Temple's bound or Lehmann's? 6 electrons in 6 orbitals of the anion [CH2-]BC with its C1–B bond stretched to 3.45 Å

The anion C₂H₆B⁻ (SMILES [CH2-]BC, with its heavy atoms numbered from the left), with its C1–B bond stretched from 1.43 to 3.45 Å. Bond lengths in Å: C1–H5 1.10. We keep 6 electrons in 6 atom-centred combinations of RHF/def2-SVP orbitals, and freeze the other 18. They are 1 = sp(C1→H5), 2 = s(H5), 3 = sp(C1→B), 4 = sp(B→C1), 5 = p(C1), 6 = p(B).
H = Σ h_pq E_pq + ½ Σ (pq|rs) (E_pq E_rs − δ_qr E_ps), where E_pq = a†_p↑ a_q↑ + a†_p↓ a_q↓. It is defined by these rounded integrals, in millihartree, with h_pq = h_qp and (pq|rs) = (qp|rs) = (rs|pq). Any others are small, and are set to zero.
h11 = −2280, h22 = −1739, h33 = −2028, h44 = −1164, h55 = −1919, h66 = −874, h12 = −405, h13 = −71, h14 = 7, h23 = 51, h24 = −3, h34 = −1, h56 = −4
(11|11) = 803, (11|22) = 492, (11|33) = 567, (11|44) = 189, (11|55) = 551, (11|66) = 145, (22|22) = 779, (22|33) = 345, (22|44) = 150, (22|55) = 359, (22|66) = 123, (33|33) = 601, (33|44) = 228, (33|55) = 486, (33|66) = 174, (44|44) = 478, (44|55) = 188, (44|66) = 411, (55|55) = 516, (55|66) = 147, (66|66) = 484
(12|12) = 13, (13|13) = 62, (15|15) = 67, (23|23) = 9, (25|25) = 7, (34|34) = 6, (35|35) = 33, (46|46) = 53
(11|12) = 6, (11|13) = −7, (11|14) = −4, (11|23) = −3, (11|34) = −32, (22|12) = 14, (22|13) = −18, (22|23) = −35, (22|24) = −6, (22|34) = −13, (33|12) = −11, (33|13) = 18, (33|14) = −5, (33|23) = 19, (33|34) = −22, (44|13) = 11, (44|14) = −4, (44|23) = 8, (44|34) = −5, (44|56) = −3, (55|12) = −4, (55|13) = −6, (55|23) = 8, (55|34) = −19, (66|13) = 8, (66|14) = −3, (66|23) = 5, (66|34) = −8, (66|56) = −5
(12|23) = −4, (13|14) = −9, (15|25) = 7, (15|35) = 14, (35|46) = 3

The aim is a narrow proved window on the lowest singlet level of one symmetry. The exact low levels and their states were computed first, by diagonalization. No proof relies on them, but they were used to pose the problem, and help to choose the symmetry, where to start, which bounds to try or keep and when to stop. A ket such as |uuuddd⟩ is the normalized, spin-adapted configuration with those occupations n1, n2, …, where u and d are single electrons that raise and lower the running spin by ½ (Condon–Shortley phases, creators in orbital order). Numbers are shown rounded, so 0.00 need not be exactly zero, and bounds are rounded outwards. Any number whose inputs aren't all shown comes from unrounded values, and a list of the lowest or largest may stop within a tie.

Setting up
Every term of H conserves the parity of n5 + n6. E₁ ≤ E₂ ≤ … are the levels of H on the 95 singlet configurations of 6 electrons with n5 + n6 even.
Measure energies from ⟨ududud|H|ududud⟩ = −5545.5. The mean field of |ududud⟩, F_pq = h_pq + Σ_r n_r [(pq|rr) − ½(pr|rq)], has F11 = −5.5, F22 = 105, F33 = 17.5, F44 = 211.5, F55 = 16.5, F66 = 341.5, F12 = −413.5, F13 = −75.5, F23 = 61, F34 = −82 and F56 = −9.5, with the rest at most 6 in size.
The lowest diagonal energies:
  ⟨uuuddd|H|uuuddd⟩ = −2(12|12) − ½(13|13) + (5/6)(15|15) − ½(23|23) + (5/6)(25|25) − ⅔(34|34) + (5/6)(35|35) − ½(46|46) = −2·13 − ½·62 + (5/6)·67 − ½·9 + (5/6)·7 − ⅔·6 + (5/6)·33 − ½·53 = −2.8
  |ududud⟩ at 0
  ⟨udud20|H|udud20⟩ = F55 − F66 + ½(55|55) + ½(66|66) − (55|66) = 16.5 − 341.5 + ½·516 + ½·484 − 147 = 28 (p(B) → p(C1))
  |uuddud⟩ at 33

A trial state for E₁
Let ψ be the normalized lowest state in a trial space of selected configurations, with the mean μ (an upper bound), the residual r = (H − μ)ψ and the variance σ² = |r|². Select |ududud⟩. Then μ = 0.0 and σ² = 732000. Adding a configuration f, with residual r and Δ = H_ff − μ, should lower μ by the second-order gain √(Δ²/4 + r²) − Δ/2 ≈ r²/Δ. Each addition cancels its share of σ², but brings new residuals.
Candidates to add:
  |20udud⟩ (s(H5) → sp(C1→H5)): r = −590, Δ = 175.5, gain 509, share 48%
  |ud20ud⟩: r = −128, Δ = 111.5, gain 84, share 2%
  |uduudd⟩: r = 74.5, Δ = 74, gain 46, share 0.8%
  |02udud⟩ (sp(C1→H5) → s(H5)): r = −579, Δ = 396.5, gain 414, share 46%
Add |20udud⟩, |ud20ud⟩ and |02udud⟩, the best three of these for μ. Then μ = −708.7 and σ² = 64000. If the first level is E and the second is at least β > μ, then ⟨(H − E)(H − β)⟩ ≥ 0 gives Temple's bound E ≥ μ − σ²/(β − μ), whose last term is the loss.

How many states to follow
The eigenvalues θ₁ ≤ θ₂ ≤ … of H in a trial space of selected configurations (Ritz values) bound the levels from above. Their unit vectors φ_k, with the largest coefficient positive, have residuals r_k = (H − θ_k)φ_k outside that space. Select |ududud⟩, |udud20⟩, |ud2200⟩, |20udud⟩, |ud20ud⟩, |02udud⟩, |02ud20⟩ and |20ud20⟩. Their matrix's lower triangle:
  |ududud⟩: 0
  |udud20⟩: −9.9, 28
  |ud2200⟩: −3, 0, 57.5
  |20udud⟩: −590.4, 0, 0, 175.5
  |ud20ud⟩: −128, −3, 0, 0, 111.5
  |02udud⟩: −579.1, 0, 0, 13, 0, 396.5
  |02ud20⟩: 0, −589.73, 0, 0, 0, −9.9, 284.5
  |20ud20⟩: 0, −601.04, 0, −9.9, 0, 0, 13, 343.5
The lowest Ritz values are −711.7, −674.85, 57.5 and 114.0, and |r₁|² = 63300. As no β can pass θ₂, Temple's bound for φ₁ must lose at least 63300/37 = 1700. Lehmann's bound is Temple's for m states at once. If level m + 1 is at least β > θ_m, then levels 1 to m are at least the eigenvalues, in order, of the matrix L_kl = θ_k δ_kl − r_k·r_l/√((β − θ_k)(β − θ_l)).
Up to E₅, the exact levels have gaps of over 25 above E₁, E₂, E₃ and E₄. A proof was sought for each. To show Lehmann's bound, the gap above E₂ was picked, by comparing the results for two or more states. So follow two states.

A lower bound on E₃
A short sum of squares and the bootstrap with a penalty were tried first, without success. Bounds on E₃ were sought with three model spaces from a greedy search, and the one below was picked by its result. Gershgorin's theorem, with positive weights w, comes from a square (w_g c_f ± w_f c_g)² in the amplitudes of each two coupled configurations. Outside a chosen model space, it puts H above the diagonal matrix G_f = H_ff − R_f/w_f, with R_f = Σ |H_fg| w_g over the others outside. If the model space has m configurations, then by min-max level m + 1 is at least the lowest row G_f.
Take |ududud⟩ and |udud20⟩ as the model space. Equal weights give:
  |uuuddd⟩: −3 − (110 to |uu20dd⟩ + 80 to |uu02dd⟩ + 24 to |uduudd⟩ + 102 to 14 others) = −319
  |uuddud⟩: 33 − (110 to |2u0dud⟩ + 108 to |u02dud⟩ + 79 to |uududd⟩ + 245 to 16 others) = −509
  |ud0220⟩: 35.5 − (585.5 to |200220⟩ + 574.17 to |020220⟩ + 97 to |0ud220⟩ + 236.26 to 11 others) = −1457.4
  |uduudd⟩: 74 − (590.4 to |20uudd⟩ + 579 to |02uudd⟩ + 62.2 to |u02udd⟩ + 263 to 18 others) = −1421
The other 89 rows are at least −1354. So E₃ ≥ −1458. No weights can lift every row above a configuration's second-order energy, the lowest root of t = H_ff − Σ H_fg²/(H_gg − t), since each neighbour g needs w_g ≥ |H_fg| w_f/(H_gg − t). The lowest root, for |ud0220⟩, is t = 35.5 − 585²/(194.5 − t) − 574²/(448.5 − t) − 97²/(112.5 − t) − … = −676. The true limit for weights is −778 (computed), the lowest level outside the model space if every coupling is made negative. To reach a target t, start at w = 1 and keep raising each weight to the first whole number above R_f/(H_ff − t).
Take the target t = −785, which bisection finds to be the highest multiple of 5 that weights of up to 200 reach. 10 rows fall short, the worst needing 1493/820.5 = 1.8 for |ud0220⟩, 1411/842.5 = 1.7 for |ud2200⟩ and 1495/859 = 1.7 for |uduudd⟩. The weights settle at 110 for |ud0220⟩; 77 for |200220⟩; 71 for |ud2200⟩; 58 for |020220⟩; 48 for |202200⟩; 44 for |0ud220⟩; 2 to 40 for 69 more; 1 elsewhere. For example:
  |ud0220⟩: 35.5 − (585.5·77 to |200220⟩ + 574·58 to |020220⟩ + 11820 to 12 others)/110 = −784.5
  |200220⟩: 194.5 − (585·110 to |ud0220⟩ + 116·40 to |u0d220⟩ + 6169 to 11 others)/77 = −782
So E₃ ≥ −785.

Trial states for E₁
Select |ududud⟩, |udud20⟩, |ud2200⟩, |20udud⟩, |ud20ud⟩, |02udud⟩, |02ud20⟩ and |20ud20⟩, and follow two states. Then θ = (−711.7, −674.9) and |r|² = (63300, 51200). Here φ₁ = 0.73|ududud⟩ + 0.48|20udud⟩ + 0.38|02udud⟩ + 0.22|udud20⟩ + …; φ₂ = 0.73|udud20⟩ + 0.44|02ud20⟩ + 0.43|20ud20⟩ − 0.22|ududud⟩ + …. With β = −785, which isn't above θ₂, there's no bound yet.
Large residuals:
  |2u0d20⟩: H_ff = 219.5, r₁ = 25, r₂ = 0.73·73 + 0.43·69 = 83
  |2u0dud⟩: H_ff = 114.5, r₁ = 0.73·58 + 0.48·66 = 74, r₂ = −22
  |202020⟩: H_ff = 1103.5, r₁ = −21, r₂ = −0.426·164 = −70
  |2020ud⟩: H_ff = 443.5, r₁ = −0.48·148 − 0.114·606 − 0.13·3 = −141, r₂ = 40
  |u20d20⟩: H_ff = 373.5, r₁ = −21, r₂ = −0.445·118 − 0.73·26 + 0.43·4 = −70
  |ud2020⟩: H_ff = 631.5, r₁ = −32, r₂ = −0.73·144 + 0.032·5.7 = −105
  |ud0220⟩: H_ff = 35.5, r₁ = −28, r₂ = −0.73·120 + 0.22·3 − 0.00089·33 = −87
  |ud02ud⟩: H_ff = 499.5, r₁ = −0.73·104 + 0.11·6 = −75, r₂ = 22
  |0220ud⟩: H_ff = 351.5, r₁ = −0.114·595 − 0.38·107 − 0.13·3 = −109, r₂ = 30
Add all but |2u0dud⟩ and |ud02ud⟩, the best seven of these for θ₂. Then θ = (−788.08, −726.3) and |r|² = (27700, 44900).
Large residuals:
  |2ud020⟩: H_ff = 816.5, r₁ = 5.6, r₂ = 33
  |2ud0ud⟩: H_ff = 219.5, r₁ = 61, r₂ = −11
  |2u0dud⟩: H_ff = 114.5, r₁ = 63, r₂ = −8.8
  |200220⟩: H_ff = 194.5, r₁ = −23, r₂ = −125
  |ud02ud⟩: H_ff = 499.5, r₁ = −62, r₂ = 8.1
  |022020⟩: H_ff = 731.5, r₁ = −22, r₂ = −120
  |020220⟩: H_ff = 448.5, r₁ = −19, r₂ = −107
Add all but |2ud020⟩ and |022020⟩, the best five of these for the window on E₁. Then θ = (−813.6, −792.4) and |r|² = (17900, 21800). With β = −785, L11 = −813.57 − 17935/28.57 = −1441.3, L22 = −792.394 − 21750/7.394 = −3734 and L12 = −6650/√(28.57·7.394) = −458. Its eigenvalues give E₁ ≥ −3830 and E₂ ≥ −1354. From here, aim for a window of at most 1 on E₁.
The largest |r| are 77 on |022020⟩, 63 on |u2d0ud⟩ and 61 on |u20dud⟩. Totals above each cut:
  above 30: six configurations, gain 9.6, 13, share 74%, 77%
  above 20: 13 configurations, gain 11, 16, share 86%, 89%
  above 10: 24 configurations, gain 13, 18, share 97%, 97%
  above 5: 34 configurations, gain 14, 18, share 99.4%, 99.3%
Here the gains are second-order estimates, and the shares are parts of |r|², for each state in turn. This step's goal is to bring the window on E₁ below 0.92. Of the cuts on |r| that were tried (50, 30, 20, 10, 5 and 3), take the highest that meets the goal. Add all above 3, and then any whose new residuals are above it, which takes the trial space from 20 to 78 configurations. Then θ = (−846.697, −818.649) and |r|² = (18.0, 20.1). With β = −785, L11 = −846.69696 − 17.997/61.7 = −846.98865, L22 = −818.6488 − 20.1/33.6 = −819.25 and L12 = 1.68/√(61.7·33.6) = 0.037. Its eigenvalues give E₁ ≥ −846.989 and E₂ ≥ −819.25.

Result
Here φ₁ = 0.56|ududud⟩ + 0.38|20udud⟩ + 0.35|ud20ud⟩ + 0.29|02udud⟩ + …; φ₂ = 0.54|udud20⟩ + 0.44|ud0220⟩ + 0.32|20ud20⟩ + 0.32|02ud20⟩ + ….
So E₁ lies in [−846.989, −846.696], a window of 0.293. Also E₂ lies in [−819.25, −818.648]. Diagonalization gives E₁ = −846.708, E₂ = −818.66 and E₃ = −690 (computed). Even with the exact E₂ as β, Temple's bound for φ₁ would lose 18.0/28 = 0.64.